Local-energy lower bounds in the S sector of a bulk trion X⁻ with masses 4 : 1 : 8

Particles 1 and 2 are electrons from different bands, with masses 4 and 1, and 3 is a hole of mass 8. They move in a continuous medium with parabolic bands and 1/r potentials. With ħ = e²/ε = 1,
H = p₁²/8 + p₂²/2 + p₃²/16 − 1/r₁ − 1/r₂ + 1/r₁₂,
where r₁ and r₂ are measured from particle 3 and p₃ = −p₁ − p₂.
The S sector has L = 0 and even parity. Its continuum starts at E∞ = −4/3, the 1s energy of the exciton (1, 3), whose reduced mass is 8/3. Bound the bottom E₁ of its spectrum from below without knowing any higher level, with gaps relative to |E∞|.

Bounds are rounded outwards (lower ones down, upper ones up). Gaps come from the printed numbers, as does the final percentage, which is rounded up.

Barta's inequality. Take φ = exp(−S), which needn't be normalizable. Writing ψ = φf gives ⟨H⟩ = ∫ |φ|² Σᵢ|∇ᵢf|²/(2mᵢ) + ⟨Hφ/φ⟩, so E₁ is at least the infimum of the local energy Hφ/φ = V + Σᵢ(ΔᵢS − |∇ᵢS|²)/(2mᵢ). The poles of the potential V cancel if S's slope in each distance is exactly that pair's reduced mass times its attraction, here (8/3) × 1, (8/9) × 1 and −0.8 × 1. That gives S₀ = (8/3)r₁ + (8/9)r₂ − 0.8r₁₂ and, with θᵢ the angle at particle i,
Hφ/φ = −98/45 + (8/15) cos θ₁ + (32/45) cos θ₂ − (8/27) cos θ₃.
This is least on a straight line, since a stationary triangle would need all three cosines' coefficients to share a strict sign. With particle 1, 2 or 3 in the middle it is −62/27, −358/135 or −86/135, so E₁ ≥ −358/135. Dropping the repulsion and p₃² gives −2.5, which is better. From above, 126 Hylleraas terms reach only −1.3332755, so the bound is E₁ ≤ E∞ ≤ −1.3333333.

Cubic corrections. Take S = S₀ + P/(ℓ² + r₁² + r₂²) with ℓ = 2, where the cubic P leaves those slopes unchanged wherever two particles meet. Hφ/φ is concave in P, so the best P solves a convex problem. Its terms were dropped one at a time, always the one least missed on a sample of triangles. The table admits them in the reverse order, and gives the best bound so far:
term added | E₁ ≥ | gap/|E∞|
r₁₂² | −358/135 | 0.99
r₂(r₁² − r₁₂²) | −358/135 | 0.99
r₁³ | −2.43 | 0.82
r₂³ | −1.913 | 0.43
r₁(r₂² − r₁₂²) | −1.769 | 0.33
r₁₂³ | −1.708 | 0.28
[r₁r₂(r₁ + r₂ − r₁₂) + r₁₂(r₁² + r₂²)/2] | −1.567 | 0.18
r₂² | −1.547 | 0.16
r₁₂(r₁² − r₂²) | −1.538 | 0.15
r₁² | −1.523 | 0.14
With all the terms, ℓ = 0.3 gives −1.64, ℓ = 0.6 gives −1.573 and ℓ = 5 gives −1.678.

Certificates. Clearing denominators turns Hφ/φ − E into a polynomial of degree 11, and its Bernstein coefficients are checked to be nonnegative on boxes of size and shape that cover all triangles, however large. With P's coefficients rounded, which can cost a little,
P = r₁₂² − r₁³ − 0.52r₂³ − 0.52r₂(r₁² − r₁₂²) proves E₁ ≥ −1.931;
P = 1.1r₁₂² − 0.41r₁³ − 0.43r₂³ − 0.18r₁(r₂² − r₁₂²) − 0.29r₂(r₁² − r₁₂²) proves E₁ ≥ −1.779;
P = 0.248r₂² + 1.01r₁₂² − 1.28r₁³ − 0.967r₂³ − 0.676r₁₂³ − 0.937r₁(r₂² − r₁₂²) − 1.1r₂(r₁² − r₁₂²) + 1.07[r₁r₂(r₁ + r₂ − r₁₂) + r₁₂(r₁² + r₂²)/2] proves E₁ ≥ −1.549. On a few triangles, the local energy of S₀ compares as follows with that for the last P, whose three parts use the unrounded slopes:
r₁, r₂, r₁₂ | Hφ/φ for S₀ | S's three slopes | V | terms linear in S | quadratic term | Hφ/φ
0.7, 1.4, 1.4 | −1.50 | 2.45, 0.492, 0.0161 | −1.429 | 1.503 | −1.308 | −1.234
0.7, 1.4, 2.1 | −0.64 | 2.60, 0.746, −0.0584 | −1.67 | 1.69 | −1.26 | −1.24
0.7, 3.5, 2.8 | −2.30 | 2.57, −0.135, 0.346 | −1.36 | 1.42 | −1.01 | −0.95
1.4, 0.7, 0.7 | −2.65 | 1.80, 0.830, −0.242 | −0.71429 | 1.46951 | −1.31196 | −0.55674
1.4, 7, 7 | −1.46 | 2.65, −0.133, 0.250 | −0.71 | 0.68 | −1.35 | −1.38
2.1, 2.8, 3.5 | −1.29 | 1.94, 0.297, 0.297 | −0.55 | 0.28 | −0.97 | −1.24
3.5, 1.4, 2.8 | −2.10 | 1.24, 0.956, 0.249 | −0.64 | 0.93 | −0.93 | −0.64
4.2, 5.6, 7 | −1.29 | 1.88, 0.239, 0.278 | −0.274 | 0.096 | −0.874 | −1.052

What holds the cubic bound down at ℓ = 2. The dual optimum (uncertified) is a distribution over the triangles where Hφ/φ is least. Each row merges nearby triangles and shows the heaviest:
weight | r₁, r₂, r₁₂
53% | 0.89, 2.47, 3.02
20% | ≈ 0, 1.89, 1.89 (flat)
12% | infinitely large, as 1.00 : 1.00 : ≈ 0 (flat)
9% | 0.442, 0.442, ≈ 0 (flat)
4% | infinitely large, as 1.00 : ≈ 0 : 1.00 (flat)
1% | infinitely large, as ≈ 0 : 1.00 : 1.00 (flat)
1% | all others

Higher degrees. Take S = S₀ + P/(ℓ² + r₁² + r₂²)ⁿ, with P of degree 2n + 1 and ℓ from a coarse scan:
n | coefficients | ℓ | E₁ ≥ | gap/|E∞| | seconds
1 | 10 | 2 | −1.523 | 0.14 | 0.9
2 | 40 | 2 | −1.333896 | 4.2e-4 | 10
3 | 98 | 1 | −1.3333467 | 1.0e-5 | 40
At n = 3 the search stopped at its tolerance, 1e-5 of the energy.
So −1.3333467 ≤ E₁ ≤ −1.3333333. That doesn't decide whether electron 2 binds, but any binding is under 0.0011% of |E∞|.